Delsarte–Yudin and Cohn–Woo three-point bounds for 19 axes on ℝP⁴ with the Riesz repulsion 1/√r

N = 19 undirected axes in ℝ⁵ act as classical particles. Two at an angle θ have the distance r = sin θ. The energy E sums 1/√r over all 171 pairs, and E₀ is its minimum.

Bounds are rounded outwards (lower ones down, upper ones up). The percentages that pairs and triples leave or close come from the printed bounds.

With t = cos²θ, a pair has f(t) = 1/(1 − t)^(1/4). The zonal polynomials of ℝP⁴ are P₁ = (5t − 1)/4, P₂ = (21t² − 14t + 1)/8, P₃ = (429t³ − 495t² + 135t − 5)/64, P₄ = (2431t⁴ − 4004t³ + 2002t² − 308t + 7)/128, … By the addition theorem, each structure factor S_k = 1 + (2/19) Σ_pairs P_k(t) is a sum of squares. For h = Σ c_k P_k,
E = 180.5 c₀ − 9.5 h(1) + Σ_pairs (f − h) + 9.5 Σ_(k≥1) c_k S_k,
so E₀ ≥ 180.5 c₀ − 9.5 h(1) if h ≤ f and c₁, c₂, … ≥ 0.

Where should h touch f? The uniform moments are ⟨t^j⟩ = 1/5, 3/35, 1/21, … If S₁ to S_m vanished, a particle's 18 partners would have Σ t^j = 19⟨t^j⟩ − 1 = 14/5, 22/35, −2/21, … up to j = m. Rule m, the Gauss or Radau quadrature for these sums, puts w partners at each root t of a polynomial. As f's derivatives are nonnegative, its Hermite interpolant there is an h ≤ f. Each has c_k ≥ 0, and proves E₀ ≥ 9.5 Σ w f. The last column is the rule's own 1 + Σ w P_(m+1)(t), which no real configuration can make negative. All entries are calculated from the unrounded t and w.
m | polynomial | t (w) | f(t) | lower bound | S_(m+1)
1 | 45t − 7 | 0.156 (18) | 1.043 | 178.382 | −0.51
2 | t(49t − 11) | 0 (5.53), 0.224 (12.47) | 1.000, 1.066 | 178.7755 | 1.6
At m = 3, 21t² + 21t − 4 has a root outside (0, 1). Rule 2 has S₄ = 1.3, S₅ = 0.27, S₆ = 1.6, S₇ = 0.77, S₈ = 0.89, and nothing negative up to k = 14, so by duality those degrees add nothing.

For an explicit h of degree 2, round the nodes to 0, 0.2, 0.2 (doubled where h is tangent). Calculated unrounded and shown to 6 decimals, f's divided differences are
order 0: 1, 1.057371, 1.057371
order 1: 0.286856, 0.330429
order 2: 0.217861
h = 1 + 0.286856t + 0.217861t(t − 0.2)
= 1 + 0.243284t + 0.217861t²
= 1.067331 + 0.31082 P₁ + 0.082995 P₂.
Here f − h = t(t − 0.2)² f⁽³⁾(ξ)/6 ≥ 0, h(1) = 1.46115 and E₀ ≥ 178.772.

Could real particles follow rule 2? Call its shells A, B. The polynomials ℓ_a = Σ ℓ_ak P_k that are 1 on shell a and 0 on the others are 0.1091 − 3.5636 P₁, 0.8909 + 3.5636 P₁. Sums of their products would be uniform averages, so a pair in shell c, at t, would carry 19 Σ ℓ_ak ℓ_bk P_k(t)/n_k − ℓ_a(1)δ_bc − ℓ_b(1)δ_ac triangles with the other sides a and b, where n_k = 1, 14 counts harmonics. The table uses the unrounded t and ℓ.
ab on c | Gram determinant (best signs) | count
AA on A | 1 | 2.826
AB on A | 0.776 | 1.701
BB on A | 0.551 | 10.772
AA on B | 0.776 | 0.754
AB on B | 0.551 | 4.774
BB on B | 0.539 | 6.699
The counts aren't all integers.

For three distinct particles x, y, z let u = x·y, v = x·z, p = y·z − uv and q = (1 − u²)(1 − v²). The zonal polynomials of the azimuths about x become Q₀ = 1, Q₁ = p, Q₂ = (4p² − q)/3, Q₃ = 2p³ − pq, Q₄ = (16p⁴ − 12p²q + q²)/5, Q₅ = (16p⁵ − 16p³q + 3pq²)/3, … Averaged over triples, for i, j of the parity of k, M_k[i, j] = 17⟨u^i v^j Q_k⟩ + ⟨u^(i+j) (1 − u²)^k⟩ is positive semidefinite, by the same addition theorem, and the Gram determinant requires q ≥ p². A semidefinite program adds this up to total degree D, and interval arithmetic verifies its bound.
D | moments | nearest shells t (w) with w > 0.06, uncertified | lower bound | seconds
8 | 14 | 0 (5.5), 0.22 (12.5) | no gain | 0.2
12 | 33 | 0 (5.5), 0.22 (12.5) | no gain | 0.8
16 | 63 | 0 (5.5), 0.22 (12.5) | no gain | 1.8
20 | 107 | 0.0003 (5.4), 0.2 (7.3), 0.25 (5.3) | 178.7787 | 5.4
24 | 168 | 0.003 (5.5), 0.22 (12.5) | 178.7789 | 48

The best of 1000 numerical descents has, numerically, 8 kinds of site, with t from 0 to 0.331. Its verified energy gives 178.7789 ≤ E₀ ≤ 178.8095. Random positions average 184.394, so the correlation energy (the amount that the upper bound saves) is 5.585. Pairs alone leave 0.61% of the correlation energy. Triples close 0% of that at D = 8, 0% at D = 12, 0% at D = 16, 9.4% at D = 20 and 10.0% at D = 24, leaving 0.55%.

At D = 20 the gain over pairs (uncertified) falls to 64% without M₁, 52% without M₂ and 60% without M₃. It stays above 95% without any one of q ≥ p², M₀, M₄ and M₅. These tests don't cover the other constraints. At D = 24, S₁ to S₄ are 0, 0, 1.6, 1.2 in the relaxed optimum (where 0 means under 10⁻⁴) and 0.00016, 0.011, 1.6, 1.0 in the trial. On the trial, the certificate's slack comes from penalized triangles (41%), M₂ (23%), M₃ (14%), M₈ (14%), M₁ (6%) and smaller terms (2%). No pair's slack can exceed the gap, so interval bounds on it show that a ground state has every r ≥ 0.37.